Delsarte–Yudin bounds for 27 particles on a circle with the attractive–repulsive power law r² − 3r

N = 27 classical particles lie on the unit circle in ℝ², and r is the chord between two. The energy E sums r² − 3r over all 351 pairs, and E₀ is its minimum. Particles may coincide.

Bounds, including those on the energy's second difference in N, are rounded outwards (lower ones down, upper ones up). Gaps and the slack on the trial come from the printed bounds.

Write r² − 3r as f(t), with t = x·y = 1 − r²/2. For a pair at the angle θ put P_k(t) = cos kθ. By the addition theorem, each structure factor S_k = 1 + (2/27) Σ_pairs P_k(t) is a sum of squares. For h = Σ c_k P_k,
E = 364.5 c₀ − 13.5 h(1) + Σ_pairs (f − h) + 13.5 Σ_(k≥1) c_k S_k,
so E₀ ≥ 364.5 c₀ − 13.5 h(1) if h ≤ f and c₁, c₂, … ≥ 0. Numerically f = −1.82 + 0.546 P₁ + 0.509 P₂ + 0.218 P₃ + 0.121 P₄ + 0.0772 P₅ + 0.0534 P₆ + 0.0392 P₇ + 0.0300 P₈ + … No coefficient with 1 ≤ k ≤ 20 is below −10⁻⁵.

Linear programs find h, and interval arithmetic proves h ≤ f. The dual optimum (uncertified) gives a particle w partners at each contact point t, and its first negative S_k shows the least degree worth trying next.
degree | t (w) with w ≥ 0.01 | f(t) | lower bound | next S_k ≤ −0.002 (k ≤ 30) | seconds
1 | −0.038 (26) | −2.246 | −789 | S₂ = −25 | 0.05
2 | −1 (8.9), 0.46 (17.1) | −2, −2.038 | −710.8 | S₃ = −25 | 0.03
3 | −0.713 (13.3), 0.672 (12.7) | −2.127, −1.774 | −686.3 | S₄ = −25 | 0.05
4 | −1 (5.4), −0.321 (10.7), 0.778 (10) | −2, −2.234, −1.555 | −675.7 | S₅ = −25 | 0.04
5 | −0.868 (8.9), −0.016 (8.9), 0.838 (8.2) | −2.063, −2.244, −1.384 | −670.33 | S₆ = −25 | 0.07
7 | −0.925 (6.7), −0.391 (6.7), 0.365 (6.6), 0.901 (6) | −2.036, −2.222, −2.111, −1.137 | −665.48 | S₈ = −24 | 0.04
9 | −0.952 (5.4), −0.593 (5.4), −0.012 (5.3), 0.57 (5.3), 0.931 (4.7) | −2.024, −2.169, −2.244, −1.922, −0.976 | −663.54 | S₁₀ = −24 | 0.05
12 | −1 (2.1), …, −0.13 (4.1), 0.34 (4.1), 0.73 (4), 0.953 (3.5) | −2, …, −2.25, −2.127, −1.665, −0.826 | −662.370 | S₁₃ = −23 | 0.08
30 | −0.993 (2), …, 0.597 (2), 0.766 (2), 0.894 (2), 0.973 (2) | −2.003, …, −1.887, −1.584, −1.169, −0.643 | −661.716292 | – | 0.1

The best of 300 descents has, numerically, the same distances around every particle. Its pairs lie at t = −0.993 (×27), −0.940 (×27), −0.835 (×27), −0.686 (×27), −1/2 (×27), −0.287 (×27), −0.058 (×27), 0.174 (×27), 0.396 (×27), 0.597 (×27), 0.766 (×27), 0.894 (×27), 0.973 (×27), where f = −2.003, −2.029, −2.077, −2.137, −2.196, −2.239, −2.248, −2.204, −2.089, −1.887, −1.584, −1.171, −0.6426 (at the unrounded t). Its S_k start 0, 0, 0, 0, 0, 0, 0, 0. Its verified energy gives −661.716292 ≤ E₀ ≤ −661.716291. Random positions average −638.72, so the correlation energy (the amount that the upper bound saves) is 23.00. Relative to the correlation energy, the gap is 553% at degree 1, 213% at 2, 107% at 3, 61% at 4, 37% at 5, 16% at 7, 7.9% at 9, 2.8% at 12 and under 0.0001% at 30.

A short certificate is exactly
h = −1.83656 + 0.516 P₁ + 0.4811 P₂ + 0.192 P₃ + 0.0965 P₄ + 0.0538 P₅ + 0.0312 P₆ + 0.018 P₇ + 0.0096 P₈ + 0.004 P₉,
with h ≤ f proved on 23 subintervals. It has h(1) = −0.43436 against f(1) = 0, so E₀ ≥ −663.57. Its slack on the trial is 1.85. From unrounded values, the S_k supply under 0.1% of that. The table shares out the rest, assigning the trial's pairs to the nearest local minimum of f − h.
t | P₁, P₂, P₃, P₄, P₅, P₆, P₇, P₈, P₉ | f | h | pairs | share of slack
−0.95 | −0.95, 0.805, −0.58, 0.296, 0.017, −0.328, 0.607, −0.825, 0.96 | −2.02453 | −2.02465 | 81 | 5.0%
−0.593 | −0.593, −0.297, 0.945, −0.824, 0.032, 0.786, −0.964, 0.358, 0.54 | −2.16881 | −2.16889 | 54 | 2.1%
−0.014 | −0.014, −1, 0.042, 0.998, −0.07, −0.996, 0.098, 0.994, −0.126 | −2.24424 | −2.24434 | 81 | 8.2%
0.569 | 0.569, −0.352, −0.97, −0.752, 0.115, 0.882, 0.889, 0.13, −0.742 | −1.92332 | −1.92333 | 54 | 6.0%
0.931 | 0.931, 0.734, 0.435, 0.076, −0.293, −0.622, −0.865, −0.988, −0.976 | −0.97645 | −0.97657 | 81 | 78.7%

The same h gives E₀ ≥ −0.91828N² + 0.21718N for every N.
N | lower | upper
25 | −568.50 | −567.09
26 | −615.12 | −613.49
27 | −663.57 | −661.716291
28 | −713.86 | −711.75
29 | −765.98 | −763.62
With the best bounds for 27, this puts E₀(28) − 2E₀(27) + E₀(26) between −5.6 and −1.8.